A trapped electron with 44 nuclei, in a field

An electron spin 1/2 has H = 600 Sᶻ + Σ A S·I (model values, MHz) with 8 × ¹⁹F (I = 1/2, A = 40), 12 × ³⁹K (I = 3/2, A = 20) and 24 × ¹⁹F (I = 1/2, A = 5). Bound the lowest energy E at M = Sᶻ + Σ Iᶻ = −27/2, −1/2 and 49/2.

Bounds are rounded outwards (lower ones down, upper ones up), and the pieces' minima and the coefficients in Hψ/ψ are rounded down. Gains and percentages come from the printed bounds.

A star of bonds has no sign problem, so by Perron–Frobenius each group's total spin K is maximal in the lowest state, K = (4, 18, 12). Give each a piece A S·K + βSᶻ − μm, with m = Sᶻ + Kᶻ. These sum to H − μM if Σβ = 600 + 2μ, and then E ≥ μM + the sum of their minima. Their lower Breit–Rabi levels are −A/4 − μm − ½√(A²(K+½)² + 2Aβm + β²), or AK/2 ± β/2 − μm in the stretched states m = ±(K+½). With μ = 0, β = (363, 184, 53) gives E ≥ −267.784 − 278.659 − 57.842 = −604.285 at every M.

Barta's bound is E ≥ min Hψ/ψ for any ψ > 0, with the off-diagonal elements made negative. View a group as 2K qubits with n up, and take ψ = Π zⁿ. To the diagonal energy, flip-flops add −Σ|A|z(2K − n)/2 with the electron up, and −Σ|A|n/(2z) with it down.

M = −27/2. The basis state Sᶻ = −1/2, Kᶻ = (4, −5, −12) gives E ≤ −(600 + 40×4 − 20×5 − 5×12)/2 = −300. With μ = −8 the minima are:
  A = 40, β = 95, at m = 3/2: −10 + 12 − ½√(180² + 11400 + 95²) ≥ −112.919
  A = 20, β = 410, at m = −5/2: −5 − 20 − ½√(370² − 41000 + 410²) ≥ −281.905
  A = 5, β = 79, at m = −23/2: −1.25 − 92 − ½√(62.5² − 9085 + 79²) ≥ −109.547
So E ≥ −112.919 − 281.905 − 109.547 + 108 = −396.371. With z = (1.6, 0.95, 0.14), Hψ/ψ is at least:
  electron up, Σn = 20: −596.4 + 52n₁ + 19.5n₂ + 2.85n₃, least at (0, 0, 20): −539.4
  electron down, Σn = 21: −10 − 32.5n₁ − 20.527n₂ − 20.358n₃, least at (8, 13, 0): −536.851
So E ≥ −539.4 by Barta. Diagonalizing 315 states certifies [−382.987, −382.986], with ⟨Kᶻ⟩ ≈ (1.66, −3.18, −11.62).

M = −1/2. The basis state Sᶻ = −1/2, Kᶻ = (4, 8, −12) gives E ≤ −(600 + 40×4 + 20×8 − 5×12)/2 = −430. With μ = −6.4 the minima are:
  A = 40, β = 76, at m = 7/2: −10 + 22.4 − ½√(180² + 21280 + 76²) ≥ −109.519
  A = 20, β = 419.2, at m = 13/2: −5 + 41.6 − ½√(370² + 108992 + 419.2²) ≥ −288.062
  A = 5, β = 92, at m = −23/2: −1.25 − 73.6 − ½√(62.5² − 10580 + 92²) ≥ −96.006
So E ≥ −109.519 − 288.062 − 96.006 + 3.2 = −490.387. With z = (1.9, 1.9, 1), Hψ/ψ is at least:
  electron up, Σn = 33: −1038 + 58n₁ + 29n₂ + 5n₃, least at (0, 9, 24): −657
  electron down, Σn = 34: −10 − 30.527n₁ − 15.264n₂ − 5n₃, least at (8, 26, 0): −651.08
So E ≥ −657 by Barta. Diagonalizing 450 states certifies [−477.688, −477.687], with ⟨Kᶻ⟩ ≈ (3.11, 8.39, −11.56).

M = 49/2. The basis state Sᶻ = −1/2, Kᶻ = (4, 18, 3) gives E ≤ −(600 + 40×4 + 20×18 + 5×3)/2 = −567.5. With μ = −2.3 the minima are:
  A = 40, β = 275, at m = 7/2: −10 + 8.05 − ½√(180² + 77000 + 275²) ≥ −217.023
  A = 20, β = 108.4, at m = 33/2: −5 + 37.95 − ½√(370² + 71544 + 108.4²) ≥ −201.675
  A = 5, β = 212, at m = 5/2: −1.25 + 5.75 − ½√(62.5² + 5300 + 212²) ≥ −111.852
So E ≥ −217.023 − 201.675 − 111.852 − 56.35 = −586.9. With z = (5.11, 11.2, 47.9), Hψ/ψ is at least:
  electron up, Σn = 58: −7713.6 + 122.2n₁ + 122n₂ + 122.25n₃, least at (8, 36, 14): −632.5
  electron down, Σn = 59: −10 − 23.914n₁ − 10.893n₂ − 2.553n₃, least at (8, 36, 15): −631.755
So E ≥ −632.5 by Barta. Diagonalizing 117 states certifies [−575.402, −575.401], with ⟨Kᶻ⟩ ≈ (3.96, 17.77, 3.26).

Each bound's distance from the upper end of E's enclosure, relative to that end's gain below the basis state. The last two bounds optimize a log ψ that is quadratic in the n's:
M | gain | pieces | Barta | quadratic, lower | quadratic, upper
−27/2 | 82.986 | 16% | 188% | −385.05 (2.5%) | −382.979 (<0.01%)
−1/2 | 47.687 | 27% | 376% | −481.44 (7.9%) | −477.670 (0.036%)
49/2 | 7.901 | 146% | 723% | −582.85 (94%) | −575.307 (1.2%)